A sum of squares for a multi-spin Ising model in a transverse field on the complete bipartite graph of 2 + 4 sites

Each site has a spin ½ with Pauli matrices X, Y, Z, and a string is a product of these. Enclose the lowest eigenvalue E₀ of
  (a) H = 3Z₁Z₂Z₃Z₄ + 3Z₁Z₂Z₃Z₅ + 3Z₁Z₂Z₃Z₆ + 3Z₁Z₂Z₄Z₅ + 3Z₁Z₂Z₄Z₆ + 3Z₁Z₂Z₅Z₆ − 2X₁ − 2X₂ − 5X₃ − 5X₄ − 5X₅ − 5X₆
  (b) H = −3Z₁Z₂Z₃Z₄ − 3Z₁Z₂Z₃Z₅ − 3Z₁Z₂Z₃Z₆ − 3Z₁Z₂Z₄Z₅ − 3Z₁Z₂Z₄Z₆ − 3Z₁Z₂Z₅Z₆ − 5X₁ − 5X₂ − 5X₃ − 5X₄ − 5X₅ − 5X₆

Bounds are rounded outwards (lower ones down, upper ones up). Unless stated otherwise, percentages come from the rounded numbers as printed.

(a) Giving each term its own lowest eigenvalue, E₀ ≥ −42. The aim is to write the energy as a constant plus squares A†A, whose means cannot be negative. H is unchanged by the site permutations (3 4 5 6), (1 2) and (3 4). Average the ground state over the group that these generate, and write ≃ between operators that then have equal means. Then H ≃ 18Z₁Z₂Z₃Z₄ − 4X₁ − 20X₃. In A†A, two strings with real coefficients leave a cross term only if they commute, and a relative factor i reverses that. Take
  A₁ = 10 + 3Z₁Z₂Z₄Z₆ + 2Z₁Z₂Z₅Z₆ − 10X₆ + Z₄Z₅ − Z₃Z₆ − Z₄Z₆ − Z₅Z₆ + 2iZ₁Z₂Z₃Y₆
    A₁†A₁ = 221 + 64Z₁Z₂Z₄Z₆ + 46Z₁Z₂Z₅Z₆ − 200X₆ + 34Z₄Z₅ − 20Z₃Z₆ − 22Z₄Z₆ − 22Z₅Z₆ − 6Z₁Z₂Z₃Z₄ − 10Z₁Z₂ − 10Z₁Z₂Z₄Z₅ + 12Z₃Z₄X₆ − 4Z₁Z₂Z₃Z₅ + 8Z₃Z₅X₆ − 20Z₄Z₅X₆ + 40Z₁Z₂Z₃Z₆ − 2Z₃Z₄Z₅Z₆ + 2Z₃Z₄ + 2Z₃Z₅ − 4Z₁Z₂X₆ − 4Z₁Z₂Z₃Z₄X₆ − 4Z₁Z₂Z₃Z₅X₆ ≃ 221 + 130Z₁Z₂Z₃Z₄ − 200X₃ − 26Z₃Z₄ − 10Z₁Z₂ − 2Z₃Z₄Z₅Z₆ − 4Z₁Z₂X₃ − 8Z₁Z₂Z₃Z₄X₅
  A₂ = 5Z₁Z₂Z₃Z₅ + Z₃Z₅ + Z₄Z₅ + Z₃Z₆ + Z₅Z₆ − 4iY₁Z₂Z₃Z₅ + 2iZ₁Z₂Y₄Z₅ + 2Z₃Z₄Z₅Z₆
    A₂†A₂ = 53 + 10Z₁Z₂ + 10Z₁Z₂Z₃Z₄ + 10Z₁Z₂Z₅Z₆ + 10Z₁Z₂Z₃Z₆ − 40X₁ + 20Z₁Z₂Z₄Z₆ + 6Z₃Z₄ + 2Z₅Z₆ + 6Z₃Z₆ + 6Z₄Z₆ + 2Z₃Z₄Z₅Z₆ + 4Z₁Z₂X₄ + 2Z₃Z₅ + 4Z₄Z₅ + 8Z₁Z₂Z₃X₄Z₆ ≃ 53 + 10Z₁Z₂ + 50Z₁Z₂Z₃Z₄ − 40X₁ + 26Z₃Z₄ + 2Z₃Z₄Z₅Z₆ + 4Z₁Z₂X₃ + 8Z₁Z₂Z₃Z₄X₅
Let W = A₁†A₁ + A₂†A₂, and compare it with the energy term by term:
operator | coefficient in W | in 10H
Z₁Z₂Z₃Z₄ | 130 + 50 = 180 | 180
X₁ | −40 | −40
X₃ | −200 | −200
Z₃Z₄ | −26 + 26 = 0 | 0
Z₁Z₂ | −10 + 10 = 0 | 0
Z₃Z₄Z₅Z₆ | −2 + 2 = 0 | 0
Z₁Z₂X₃ | −4 + 4 = 0 | 0
Z₁Z₂Z₃Z₄X₅ | −8 + 8 = 0 | 0
1 | 221 + 53 = 274 | 0
So 10H ≃ W − 274. As ⟨W⟩ ≥ 0, E₀ ≥ −137/5 = −27.4.

For an upper bound, start from the state with X₁ = X₂ = X₃ = X₄ = X₅ = X₆ = 1. With c = cos θ and s = sin θ, U = exp(iθG/2) has U†PU = cP + i·sPG if P anticommutes with G. Apply U in turn for
  G = Z₁Y₂Z₃Z₆, c₁ = 40/41, s₁ = −9/41
  G = Z₁Z₂Y₄Z₆, c₂ = 40/41, s₂ = −9/41
  G = Z₁Z₂Z₄Y₅, c₃ = 40/41, s₃ = −9/41
  G = Z₁Z₂Z₃Y₅, c₄ = 40/41, s₄ = −9/41
Only products of the fixed strings have nonzero means in the starting state, so ⟨Z₁Z₂Z₃Z₄⟩ = ⟨Z₁Z₂Z₅Z₆⟩ = 0, ⟨Z₁Z₂Z₃Z₅⟩ = s₁s₂s₃c₄ + c₃s₄ = −634320/2825761, ⟨Z₁Z₂Z₃Z₆⟩ = s₁ = −9/41, ⟨Z₁Z₂Z₄Z₅⟩ = s₃c₄ + s₁s₂c₃s₄ = −634320/2825761, ⟨Z₁Z₂Z₄Z₆⟩ = s₂ = −9/41, ⟨X₁⟩ = ⟨X₂⟩ = c₁c₂c₃c₄ = 2560000/2825761, ⟨X₃⟩ = c₁c₄ = 1600/1681, ⟨X₄⟩ = c₂c₃ = 1600/1681, ⟨X₅⟩ = c₃c₄ − s₁s₂s₃s₄ = 2683039/2825761, ⟨X₆⟩ = c₁c₂ = 1600/1681. This gives ⟨H⟩ = 3·(−634320/2825761) + 3·(−9/41) + 3·(−634320/2825761) + 3·(−9/41) − 2·(2560000/2825761) − 2·(2560000/2825761) − 5·(1600/1681) − 5·(1600/1681) − 5·(2683039/2825761) − 5·(1600/1681) ≤ −25.3124.

Hence −27.4 ≤ E₀ ≤ −25.3124, a gap of 8.2% of the trial energy's depth below the spectrum's mean (at 0). Numerically (uncertified) E₀ ≈ −26.6202, so the upper bound has 63% of the slack. Of the unrounded lower bound's slack in the ground state, in shares rounded to add up, the squares in turn hold 26%, 74%.

(b) Term by term, E₀ ≥ −48. Average as before. Then H ≃ −18Z₁Z₂Z₃Z₄ − 10X₁ − 20X₃. Take
  A₁ = 8Z₁Z₂Z₃Z₆ − X₄ − Z₃Z₄ − Z₃Z₆ − 3Z₄Z₆ − 8iZ₁Y₂Z₃Z₆ − Z₃Z₄Z₅Z₆
    A₁†A₁ = 141 − 16Z₁Z₂Z₃X₄Z₆ − 16Z₁Z₂Z₄Z₆ − 16Z₁Z₂ − 48Z₁Z₂Z₃Z₄ − 128X₂ − 16Z₁Z₂Z₄Z₅ + 2Z₃X₄Z₆ + 2Z₄Z₆ + 6Z₃Z₆ + 2Z₅Z₆ + 6Z₃Z₄ + 2Z₄Z₅ + 6Z₃Z₅ ≃ 141 − 16Z₁Z₂Z₃Z₄X₅ − 80Z₁Z₂Z₃Z₄ − 16Z₁Z₂ − 128X₁ + 2Z₃Z₄X₅ + 24Z₃Z₄
  A₂ = 9 − 2Z₁Z₂Z₃Z₄ − 2Z₁Z₂Z₃Z₆ − 8X₃ − Z₃Z₄ − Z₃Z₆ + Z₄Z₆ − 2iZ₁Z₂Y₃Z₅
    A₂†A₂ = 160 − 40Z₁Z₂Z₃Z₄ − 40Z₁Z₂Z₃Z₆ − 144X₃ − 20Z₃Z₄ − 20Z₃Z₆ + 28Z₄Z₆ + 8Z₁Z₂ + 8Z₁Z₂Z₄Z₆ + 8X₃Z₄Z₅ + 8X₃Z₅Z₆ − 16X₃Z₄Z₆ − 32Z₁Z₂Z₃Z₅ + 4Z₁Z₂X₃Z₄Z₅ + 4Z₁Z₂X₃Z₅Z₆ ≃ 160 − 104Z₁Z₂Z₃Z₄ − 144X₃ − 12Z₃Z₄ + 8Z₁Z₂ + 8Z₁Z₂Z₃Z₄X₅
Let W = A₁†A₁ + 2A₂†A₂:
operator | in W | in 16H
Z₁Z₂Z₃Z₄ | −80 + 2·(−104) = −288 | −288
X₁ | −128 | −160
X₃ | 2·(−144) = −288 | −320
Z₁Z₂Z₃Z₄X₅ | −16 + 2·8 = 0 | 0
Z₁Z₂ | −16 + 2·8 = 0 | 0
Z₃Z₄X₅ | 2 | 0
Z₃Z₄ | 24 + 2·(−12) = 0 | 0
1 | 141 + 2·160 = 461 | 0
So 16H ≃ W − 461 − 32X₁ − 32X₃ − 2Z₃Z₄X₅. As ⟨W⟩ ≥ 0 and no string's mean exceeds 1 in size, E₀ ≥ (−461 − 32 − 32 − 2)/16 = −527/16 = −32.9375.

For an upper bound, take the state with X₁ = X₂ = X₃ = X₄ = X₅ = X₆ = 1. Only products of the fixed strings have nonzero means, so ⟨Z₁Z₂Z₃Z₄⟩ = ⟨Z₁Z₂Z₃Z₅⟩ = ⟨Z₁Z₂Z₃Z₆⟩ = ⟨Z₁Z₂Z₄Z₅⟩ = ⟨Z₁Z₂Z₄Z₆⟩ = ⟨Z₁Z₂Z₅Z₆⟩ = 0. This gives ⟨H⟩ = −5 − 5 − 5 − 5 − 5 − 5 = −30.

Hence −32.9375 ≤ E₀ ≤ −30, a gap of 9.8% of the trial energy's depth below the spectrum's mean (at 0). Numerically E₀ ≈ −31.6618, so the upper bound has 57% of the slack. The squares hold 33%, 31%, and the leftover terms 36%.